Completing the square for a linear potential in five dimensions

(a) A particle in five dimensions has H = −∇² + V with V = r (ħ²/2m = 1). E₀ is its lowest energy with angular momentum ℓ = 1. Bound E₀ from below by factorizing H, and from above by a trial state.
(b) As in (a), with ℓ = 3.

Bounds are rounded outwards (lower ones down, upper ones up). Gaps, and the percentages by which bounds miss, come from the rounded numbers as printed.

(a) Writing ψ = rYf(r), with Y a spherical harmonic, makes f a radial function in 7 dimensions, with ∇²f = f″ + 6f′/r and weight r⁶.

For real W(r), integrating ‖f′ + Wf‖² by parts gives H = A†A + U, with A = d/dr + W and U = V + div W − W², where div W = W′ + 6W/r (it is enough to treat f that vanish near r = 0). As A†A ≥ 0, E₀ ≥ inf U, and a number lies under U if the difference can be written with no negative term.

With W = a, U = r − a² + 6a/r, and inf U is largest near a = 1.14. For W = 1,
  div W = 6/r and W² = 1
  U = r − 1 + 6/r
  r(U − 31/8) = r² − 39r/8 + 6 = (r − 39/16)² + 15/256 ≥ 0
so E₀ ≥ 31/8 = 3.875.

Upper bound. The mean energy of any trial state is at least E₀. The state f = e^(−a²r²/2) has ⟨rⁿ⁺²⟩/⟨rⁿ⟩ = (n + 7)/(2a²) and ⟨r⟩ = 16/(5√π·a), and kinetic energy 7a²/2. So ⟨H⟩ = 7a²/2 + 16/(5√π·a), which has a minimum near a = 0.637, and a = 5/8 gives E₀ ≤ 175/128 + 128/(25√π) < 4.256.

So 3.875 ≤ E₀ ≤ 4.256, a gap of 9.0% of the height above the bottom of the well. Numerically (uncertified) E₀ ≈ 4.2482. On the same scale the lower bound misses it by 8.8%, and the upper by 0.18%. In the numerical state, ⟨A†A⟩ makes up 24% of E₀ − 31/8 and ⟨U − 31/8⟩ the other 76%.

(b) Writing ψ = r³Yf(r), with Y a spherical harmonic, makes f a radial function in 11 dimensions, with ∇²f = f″ + 10f′/r and weight r¹⁰.

For real W(r), integrating ‖f′ + Wf‖² by parts gives H = A†A + U, with A = d/dr + W and U = V + div W − W², where div W = W′ + 10W/r (it is enough to treat f that vanish near r = 0).

With W = a, U = r − a² + 10a/r, and inf U is largest near a = 1.36. For W = 3/2,
  div W = 15/r and W² = 9/4
  U = r − 9/4 + 15/r
  r(U − 681/124) = r² − 240r/31 + 15 = (r − 120/31)² + 15/961 ≥ 0
so E₀ ≥ 681/124 > 5.491.

Upper bound. The state f = e^(−a²r²/2) has ⟨rⁿ⁺²⟩/⟨rⁿ⟩ = (n + 11)/(2a²) and ⟨r⟩ = 256/(63√π·a), and kinetic energy 11a²/2. So ⟨H⟩ = 11a²/2 + 256/(63√π·a), which has a minimum near a = 0.593, and a = 3/5 gives E₀ ≤ 99/50 + 1280/(189√π) < 5.801.

So 5.491 ≤ E₀ ≤ 5.801, a gap of 5.3% of the height above the bottom of the well. Numerically (uncertified) E₀ ≈ 5.7944. On the same scale the lower bound misses it by 5.2%, and the upper by 0.11%. In the numerical state, ⟨A†A⟩ makes up 24% of E₀ − 681/124 and ⟨U − 681/124⟩ the other 76%.